A sum of squares for two coupled anharmonic coordinates

(a) A particle in two dimensions has H = −∇² + V with V = y⁴/4 + xy²/4 + x²/2 (ħ²/2m = 1). E₀ is its lowest energy. Enclose E₀ between a sum of squares and a Gaussian.
(b) As in (a), with V = y⁴/4 + xy²/2 + x²/2.

Bounds are rounded outwards (lower ones down, upper ones up). Gaps and percentages come from the rounded numbers as printed.

(a) For any real vector field W, H = ΣAᵢ†Aᵢ + U with Aᵢ = ∂ᵢ + Wᵢ and U = V + div W − |W|². So E₀ ≥ min U.

W = (3x/5, 3y/5) has div W = 6/5 and |W|² = 9x²/25 + 9y²/25, so
  U = y⁴/4 + xy²/4 + 7x²/50 − 9y²/25 + 6/5
    = (1/4)(y² + x/2 − 18/25)² + (31/400)(x + 36/31)² + 18714/19375
and E₀ ≥ 18714/19375 > 0.965.

W = (13x/20 + 1/8, 3y/5) has div W = 5/4 and |W|² = 169x²/400 + 9y²/25 + 13x/80 + 1/64, so
  U = y⁴/4 + xy²/4 + 31x²/400 − 9y²/25 − 13x/80 + 79/64
    = (1/4)(y² + x/2 − 37/50)² + (3/200)(x + 3/4)² + y²/100 + 87123/80000
and E₀ ≥ 87123/80000 > 1.089.

W = (3y²/32 + 11x/16 + 3/40, 5y/8) has div W = 21/16 and |W|² = 9y⁴/1024 + 33xy²/256 + 121x²/256 + 259y²/640 + 33x/320 + 9/1600, so
  U = 247y⁴/1024 + 31xy²/256 + 7x²/256 − 259y²/640 − 33x/320 + 2091/1600
    = (247/1024)(y² + 62x/247 − 1036/1235)² + (3/247)(x − 61/960)² + 349313/307200
and E₀ ≥ 349313/307200 > 1.137.

Upper bound. Let ψ² be Gaussian with variances (α, β) and mean (x₀, 0), so that its kinetic energy is 1/(4α) + 1/(4β). Here ⟨V⟩ = 3β²/4 + x₀β/4 + x₀²/2 + α/2. With α = 3/4, β = 1/2 and x₀ = 0, E₀ ≤ (1/3 + 1/2) + (3/16 + 3/8) = 67/48 < 1.396.

So 1.137 ≤ E₀ ≤ 1.396, a gap of 19% of the zero-point energy. Numerically (uncertified) E₀ ≈ 1.3598. On the same scale the lower bounds 0.965, 1.089 and 1.137 miss it by 29%, 20% and 16%, and the upper by 2.7%.

(b) W = (2x/5, 2y/5) has div W = 4/5 and |W|² = 4x²/25 + 4y²/25, so
  U = y⁴/4 + xy²/2 + 17x²/50 − 4y²/25 + 4/5
    = (1/4)(y² + x − 2/5)² + (9/100)(x + 10/9)² + y²/25 + 146/225
and E₀ ≥ 146/225 > 0.648.

W = (x/2 + 1/4, y/2) has div W = 1 and |W|² = x²/4 + y²/4 + x/4 + 1/16, so
  U = y⁴/4 + xy²/2 + x²/4 − y²/4 − x/4 + 15/16
    = (1/4)(y² + x − 1/2)² + 7/8
and E₀ ≥ 7/8 = 0.875.

W = (7y²/20 + 7x/10 + 3/200, y/2) has div W = 6/5 and |W|² = 49y⁴/400 + 49xy²/100 + 49x²/100 + 521y²/2000 + 21x/1000 + 9/40000, so
  U = 51y⁴/400 + xy²/100 + x²/100 − 521y²/2000 − 21x/1000 + 47991/40000
    = (51/400)(y² + 2x/51 − 521/510)² + (1/102)(x − 11/20)² + 851/800
and E₀ ≥ 851/800 > 1.063.

Upper bound. Here ⟨V⟩ = 3β²/4 + x₀β/2 + x₀²/2 + α/2. With α = 2/3, β = 2/3 and x₀ = −1/3, E₀ ≤ (3/8 + 3/8) + (1/3 − 1/9 + 7/18) = 49/36 < 1.362.

So 1.063 ≤ E₀ ≤ 1.362, a gap of 23% of the zero-point energy. Numerically (uncertified) E₀ ≈ 1.3071. On the same scale the lower bounds 0.648, 0.875 and 1.063 miss it by 50%, 33% and 19%, and the upper by 4.2%.